Heat-bath dynamics of the paths of a 3-state Markov chain

A doubly infinite sequence of the letters a, b, c is a stationary Markov chain, whose transition matrix is [[4,1,1], [3,2,1], [2,1,3]]/6. At rate 1 each site is redrawn given all the others. Bound the generator's gap Δ in equilibrium.

All bounds are rounded outwards (lower ones down, upper ones up). The percentage width comes from the printed bounds, as does the percentage after “at least”, which is rounded down.

Minus the generator is H = Σhᵢ, with projectors hᵢ = 1 − (conditional average over site i). In each context, with a dot for that site, the odds of a:b:c are
16:3:2 in a·a
4:2:1 in a·b
4:1:3 in a·c
6:3:1 in b·a
3:4:1 in b·b
3:2:3 in b·c
8:3:6 in c·a
2:2:3 in c·b
2:1:9 in c·c

Path coupling gives Δ ≥ κ if a one-site difference between two copies always heals faster, by κ, than it spreads. The difference heals at rate 1, and spreads at the total variation by which it shifts a neighbour's law. When the site beyond is a, b, c, that is:
difference | left | right | worst total
a/b | 4/21, 9/40, 22/119 | 17/105, 3/14, 1/8 | 123/280
a/c | 47/168, 11/40, 27/68 | 104/357, 2/7, 3/8 | 105/136
b/c | 13/56, 1/4, 9/28 | 43/170, 17/56, 3/8 | 39/56
So κ = 1 − 105/136 = 31/136.

H² is H plus anticommutators, and only nearby ones can be negative. They obey {hᵢ,hⱼ} ≥ −c(hᵢ + hⱼ), with c the largest canonical correlation below 1 between the two sites, given the rest. The leading cases, one for each nonzero value:
context | joint weights | c²
a··a | [[64,12,8], [12,6,2], [8,3,6]] | 0.0737
a··b | [[16,8,4], [3,4,1], [2,2,3]] | 460992x² − 51107x + 1152 = 0, x = 0.0794
a··c | [[16,4,12], [3,2,3], [2,1,9]] | 28224x² − 3409x + 54 = 0, x = 0.102
b··a | [[48,9,6], [24,12,4], [8,3,6]] | 23800x² − 2449x + 54 = 0, x = 0.0709
b··b | [[12,6,3], [6,8,2], [2,2,3]] | 7840x² − 959x + 27 = 0, x = 0.0784
b··c | [[12,3,9], [6,4,6], [2,1,9]] | 30720x² − 3904x + 81 = 0, x = 0.101
c··a | [[32,6,4], [12,6,2], [24,9,18]] | 0.102
c··b | [[8,4,2], [3,4,1], [6,6,9]] | 559776x² − 77539x + 1728 = 0, x = 0.111
c··c | [[8,2,6], [3,2,3], [6,3,27]] | (544x − 9)(7x − 1) = 0, x = 1/7
So c ≤ 0.378: H² ≥ (1 − 2c)H gives Δ ≥ 0.244.

The transfer matrix on a, b, c is [[4,1,1], [3,2,1], [2,1,3]]/6. From (6x − 1)(3x − 1)(x − 1) = 0 its top eigenvalue is 1, with left vector (11, 4, 5) and right (1, 1, 1). So P(aa) = 11/30, P(ab) = 11/120, P(ac) = 11/120, P(ba) = 1/10, P(bb) = 1/15, P(bc) = 1/30, P(ca) = 1/12, P(cb) = 1/24, P(cc) = 1/8.

Upper bounds. A test function Σₓe^(ikx)uₓ gives Δ ≤ f/S, its Dirichlet form over its variance, per site. Below, [w] is 1 where the string w occurs and 0 elsewhere. For u = [c] at k = 0, f sums probability × rate × |change|² over one direction of each move that contributes: a(c→a)a 11/360 × 16/21 × 1; a(c→a)b 11/720 × 4/7 × 1; a(c→a)c 11/240 × 1/2 × 1; a(c→b)a 11/360 × 1/7 × 1; a(c→b)b 11/720 × 2/7 × 1; a(c→b)c 11/240 × 1/8 × 1; b(c→a)a 1/90 × 3/5 × 1; b(c→a)b 1/180 × 3/8 × 1; b(c→a)c 1/60 × 3/8 × 1; b(c→b)a 1/90 × 3/10 × 1; b(c→b)b 1/180 × 1/2 × 1; b(c→b)c 1/60 × 1/4 × 1; c(c→a)a 1/24 × 8/17 × 1; c(c→a)b 1/48 × 2/7 × 1; c(c→a)c 1/16 × 1/6 × 1; c(c→b)a 1/24 × 3/17 × 1; c(c→b)b 1/48 × 2/7 × 1; c(c→b)c 1/16 × 1/12 × 1. S is the Fourier sum of the covariances at all distances. The best few distinct bounds from each length of string, with k the best multiple of π/2 or π/3 for each u:
u | mean | covariance at distance 0, 1, … | k | S | f | Δ ≤
[a] | 11/20 | 99/400, 77/1200, 11/600 | 0 | 429/1000 | 0.2134 | 0.498
[c] | 1/4 | 3/16, 1/16, 1/48 | 0 | 3/8 | 0.149 | 0.398
[a] − [c] | 3/10 | 71/100, 17/75, 133/1800 | 0 | 173/125 | 0.574 | 0.415
[b] − [c] | −1/20 | 179/400, 137/1200, 29/900 | 0 | 769/1000 | 0.3864 | 0.503
[aa] | 11/30 | 209/900, 11/100, 77/2700 | 0 | 1199/2250 | 0.3456 | 0.649
[cc] | 1/8 | 7/64, 3/64, 1/64 | 0 | 1/4 | 0.1404 | 0.562
[aaa] | 11/45 | 374/2025, 209/2025, 11/225 | 0 | 1771/3375 | 0.418 | 0.797
[ccc] | 1/16 | 15/256, 7/256, 3/256 | 0 | 19/128 | 0.1093 | 0.737
Optimizing u on 2, 3, 4, 5 sites (6, 18, 54, 162 parameters, 0.1 s) gives Δ ≤ 0.394, 0.392, 0.392, 0.392 at k = 0.

Lower bounds. Let εₘ be the least nonzero level of m consecutive terms with the worst fixed boundary. Terms more than 1 apart commute, so their products are ≥ 0, and ‖h‖ ≤ 1. Squaring the block and adding its translates, as Knabe did, then gives Δ ≥ (mεₘ − 1)/(m − 1). Gosset and Mozgunov's weights j(m + 1 − j) on the terms give (35/32)(ε₅ − 1/7) at m = 5. A semidefinite program also finds a γ for which H² − γH splits into positive m-term pieces and positive distant products, so Δ ≥ γ.
m | largest matrix | εₘ ≥ | that boundary | Knabe | Gosset–Mozgunov | unknowns in the program | γ | seconds
2 | 9 | 0.6220 | c…c | 0.244 | 0.244 | 27 | 0.350 | 0.03
3 | 27 | 0.5015 | c…c | 0.252 | 0.279 | 324 | 0.380 | 0.1
4 | 81 | 0.4538 | c…c | 0.271 | 0.302 | – | not run | 0.03
5 | 243 | 0.4317 | c…c | 0.289 | 0.315 | – | not run | 0.2

So 0.380 ≤ Δ ≤ 0.392, a width of 3.1% of the upper bound. The level ε₅ exceeds Δ by at least 10%.